Bounds from concavity in the t–J model on the tetramerized chain at n = 3/4

Spin-½ electrons move on an infinite one-dimensional lattice with sites A, B, C and D in each cell, and the operators c are projected so that no site is doubly occupied. Each cell's bonds, with the far end's cell offset in brackets, are of three types:
  α (in tetramers): A–B, C–D, with t = 1, J = 1
  β (in tetramers): B–C, with t = 1, J = 1
  γ (between tetramers): D–A(1), with t = 0.5, J = 0.25
Each site has two bonds.

  H = Σ_bonds [−t T_ij + J(S_i·S_j − (1/4) n_i n_j)],

with T_ij = Σ_σ (c†_iσ c_jσ + h.c.), n_i = n_i↑ + n_i↓ and S_i the spin at i. There are n = 3/4 electrons per site, or 3 per cell, and e is the ground-state energy per site. Let x = 0.5 be the hopping on the γ bonds. What do energy bounds at other values of x prove about w = ⟨∂H/∂x⟩ per site, in any ground state at x = 0.5?

Bounds on e and w are rounded outwards (lower ones down, upper ones up). Gaps come from the printed numbers.

Here w = −0.25⟨T_ij on γ bonds⟩, averaged over equivalent terms. The ground state at x = 0.5 is a trial state at any other x, so e(x) ≤ e(0.5) + (x − 0.5)w. A lower bound at a larger x therefore limits w from below, and one at a smaller x from above.

Lower bounds come from Anderson's argument. In a symmetry-averaged state equivalent terms have equal means, so one cell of H − μ Σ n_i has the same mean as any cluster operator h with the same total coefficient for each type of term. That mean is at least the lowest level of h over all particle numbers. The equivalent sites are A ~ D and B ~ C. The coefficients are optimized on the sites A0 B0 C0 D0 A1, and then on B0 C0 D0 A1 B1 C1 D1 A2 B2 C2, there with T_ij and S_i·S_j allowed on further pairs, in 6 s a point. Sites are named by position, so B1 is site B of cell 1. Upper bounds are from matrix-product states of bond dimension up to 56. The gap between the two is given relative to the energy that the upper bound gains over uncorrelated sites, filled at random.

At x = 0.5, with sites numbered from 1 as listed, the coefficients on five sites, at μ = 0.12, round to
  h = −0.82 T_12 − 1.18 T_34 − T_23 − 0.5 T_45 + 0.75 S_1·S_2 + 1.25 S_3·S_4 + S_2·S_3 + 0.25 S_4·S_5 − 0.22 n_1 n_2 − 0.28 n_3 n_4 − 0.25 n_2 n_3 − 0.0625 n_4 n_5 + 0.05 n_1 − 0.18 n_4 − 0.11 n_5 − 0.12 n_2 − 0.12 n_3.
With 0, 1, 2, … electrons the lowest levels are about 0.00, −1.81, −2.96, −3.292, −3.292, −2.92. The proved minimum gives e ≥ [−3.2925 + 0.12 × 3]/4 ≥ −0.7332. A separate certificate, not shown, has less rounded coefficients, and its own minimum over all particle numbers gives −0.7331.

At x = 1, the coefficients on five sites, at μ = 0.44, round to
  h = −0.85 T_12 − 1.15 T_34 − T_23 − T_45 + 0.67 S_1·S_2 + 1.33 S_3·S_4 + S_2·S_3 + 0.25 S_4·S_5 − 0.23 n_1 n_2 − 0.27 n_3 n_4 − 0.25 n_2 n_3 − 0.0625 n_4 n_5 + 0.11 n_1 − 0.4 n_4 − 0.59 n_5 − 0.48 n_2 − 0.4 n_3.
The levels are about 0.00, −2.21, −3.83, −4.528, −4.528, −4.20. The proved minimum gives e ≥ [−4.5285 + 0.44 × 3]/4 ≥ −0.8022.

The table's other lower bounds, including all those on 10 sites, come from separate certificates that are not shown. Unless stated otherwise, what follows uses the better lower bound in each row.
x | lower bound, 5 sites | lower bound, 10 sites | upper bound | uncorrelated sites | gap
0 | −0.6969 | −0.6887 | – | – | –
0.125 | −0.6999 | −0.6903 | – | – | –
0.25 | −0.7081 | −0.6952 | −0.6909 | −0.1143 | 0.75%
0.375 | −0.7195 | −0.7031 | – | – | –
0.5 | −0.7331 | −0.7139 | −0.7062 | −0.1143 | 1.3%
0.75 | −0.7652 | −0.7421 | – | – | –
1 | −0.8022 | −0.7778 | −0.7694 | −0.1143 | 1.3%
1.5 | −0.8884 | −0.8652 | – | – | –
2 | −0.9867 | −0.9662 | – | – | –

The chords from x = 0.5 are:
  to 0: w ≤ (−0.7062 + 0.6887)/0.5 ≤ −0.035
  to 0.125: w ≤ (−0.7062 + 0.6903)/0.375 ≤ −0.042
  to 0.25: w ≤ (−0.7062 + 0.6952)/0.25 ≤ −0.044
  to 0.375: w ≤ (−0.7062 + 0.7031)/0.125 ≤ −0.024
  to 0.75: w ≥ (−0.7421 + 0.7062)/0.25 ≥ −0.144
  to 1: w ≥ (−0.7778 + 0.7062)/0.5 ≥ −0.144
  to 1.5: w ≥ (−0.8652 + 0.7062) ≥ −0.159
  to 2: w ≥ (−0.9662 + 0.7062)/1.5 ≥ −0.174
So −0.144 ≤ w ≤ −0.044, from x = 1 and 0.25. The trial state has −0.083 (uncertified). With five sites the range is −0.183 to −0.018. The short chord to 0.375 is not the best, and over so small a step the gap 0.0077 amounts to 0.062 in w.

At x = 0.25 the best chords go to 0.5 and 0: w ≥ (−0.7139 + 0.6909)/0.25 ≥ −0.092 and w ≤ (−0.6909 + 0.6887)/0.25 ≤ −0.008, against −0.040 in the trial state.
At x = 1 the best chords go to 1.5 and 0.5: w ≥ (−0.8652 + 0.7694)/0.5 ≥ −0.192 and w ≤ (−0.7694 + 0.7139)/0.5 ≤ −0.111, against −0.159 in the trial state.
Thus w falls by at least 0.019 from x = 0.25 to 1. Concavity also fills in the table: e(0.625) is at least the average of −0.7139 and −0.7421, so at least −0.7280, and at most −0.7062 + 0.125 × (−0.044) ≤ −0.7117.